Driven two-mode Jaynes–Cummings model: fourth level of a sector

A doublet (σz = ±1, σ₊ = σ₋† = |↑⟩⟨↓|) couples to untruncated oscillators a and b. In units of a's quantum,
H = a†a + 1.5b†b + 0.1σz + 0.3(abσ₊ + a†b†σ₋) + 0.25(σ₊ + σ₋).
Enclose the fourth-lowest eigenvalue E among the states that H connects to |0,0,↓⟩ (no quanta in a, none in b).

Bounds are rounded outwards (lower ones down, upper ones up). Gaps come from the printed numbers.

abσ₊ annihilates |0,0,↓⟩, and σ₊ and a†b†σ₋ alternately generate |0,0,↓⟩, |0,0,↑⟩, |1,1,↓⟩, |1,1,↑⟩, |2,2,↓⟩, …. In this chain d(n) = ⟨n|H|n⟩ and β(n) = ⟨n−1|H|n⟩², counting sites from 0.
|j,j,↓⟩: d(2j) = j + 1.5j − 0.1 = 2.5j − 0.1, β(2j) = 0.09j².
|j,j,↑⟩: d(2j+1) = j + 1.5j + 0.1 = 2.5j + 0.1, β(2j+1) = 0.0625.
Thus d = −0.1, 0.1, 2.4, 2.6, 4.9, 5.1, 7.4, 7.6, … and β = 0, 0.0625, 0.09, 0.0625, 0.36, 0.0625, 0.81, 0.0625, ….

For any weight q > 0, a link can lower the energy by at most qψ(n)² + (β/q)ψ(n−1)², by a completed square. So H ≥ diag R, with R(n) = d(n) − q(n) − β(n+1)/q(n+1) and q(0) = 0. For the tail, q(2j) = j and q(2j+1) = 1 give
R(2j) = 2.5j − 0.1 − j − 0.0625 = 1.5j − 0.1625,
R(2j+1) = 2.5j + 0.1 − 1 − 0.09(j+1) = 2.41j − 0.99.
Beyond site 6, R(n) ≥ R(8) = 5.8375 ≥ x = 2.685, so there the pivots of H − x, eliminated inwards by p(n) = d(n) − x − β(n+1)/p(n+1), are at least q(n). From q(7) = 1, rounding down:
p(6): 4.715 − 0.0625/1 → 4.652
p(5): 2.415 − 0.81/4.652 → 2.24
p(4): 2.215 − 0.0625/2.24 → 2.187
p(3): −0.085 − 0.36/2.187 → −0.25
p(2): −0.285 + 0.0625/0.25 → −0.035
p(1): −2.585 + 0.09/0.035 → −0.014
p(0): −2.785 + 0.0625/0.014 → 1.679
With three negative pivots, Sylvester's law of inertia allows at most three levels below x, so E ≥ 2.685.

Cutting the chain after site 6 can only raise each level (Ritz). At x = 2.686, rounding up:
p(6): 4.714 → 4.714
p(5): 2.414 − 0.81/4.714 → 2.243
p(4): 2.214 − 0.0625/2.243 → 2.187
p(3): −0.086 − 0.36/2.187 → −0.25
p(2): −0.286 + 0.0625/0.25 → −0.036
p(1): −2.586 + 0.09/0.036 → −0.086
p(0): −2.786 + 0.0625/0.086 → −2.059
Four are negative, so E < 2.686.

Likewise, with more digits and enough sites to converge, for levels 1 to 5:
level | uncoupled | lower | upper
1 | −0.1 | −0.2804 | −0.2803
2 | 0.1 | 0.2410 | 0.2411
3 | 2.4 | 2.2040 | 2.2041
4 | 2.6 | 2.6852 | 2.6853
5 | 4.9 | 4.6546 | 4.6547
Levels 3 and 4 stay at least 0.481 apart.

Levels 3 to 5 have the mean spacing D ≈ 1.23. Each row is a separate certificate, whose pivots keep more digits than the worked ones.
last site kept | lower (pivots) | upper (chain cut there) | gap/D | time
3 | 2.67 | 2.79 | 0.098 | 3 ms
4 | 2.6839 | 2.6863 | 0.0020 | 3 ms
5 | 2.68520 | 2.68533 | 1.1e-4 | 3 ms
6 | 2.6852489 | 2.6852501 | 9.8e-7 | 3 ms
7 | 2.685249799 | 2.685249817 | 1.5e-8 | 2 ms

The uncertified eigenvector's largest weights are 47.9% on |1,1,↑⟩, 47.8% on |1,1,↓⟩ and 3.6% on |2,2,↓⟩, with ⟨a†a⟩ ≈ 1.03, ⟨b†b⟩ ≈ 1.03 and ⟨σz⟩ ≈ −0.029.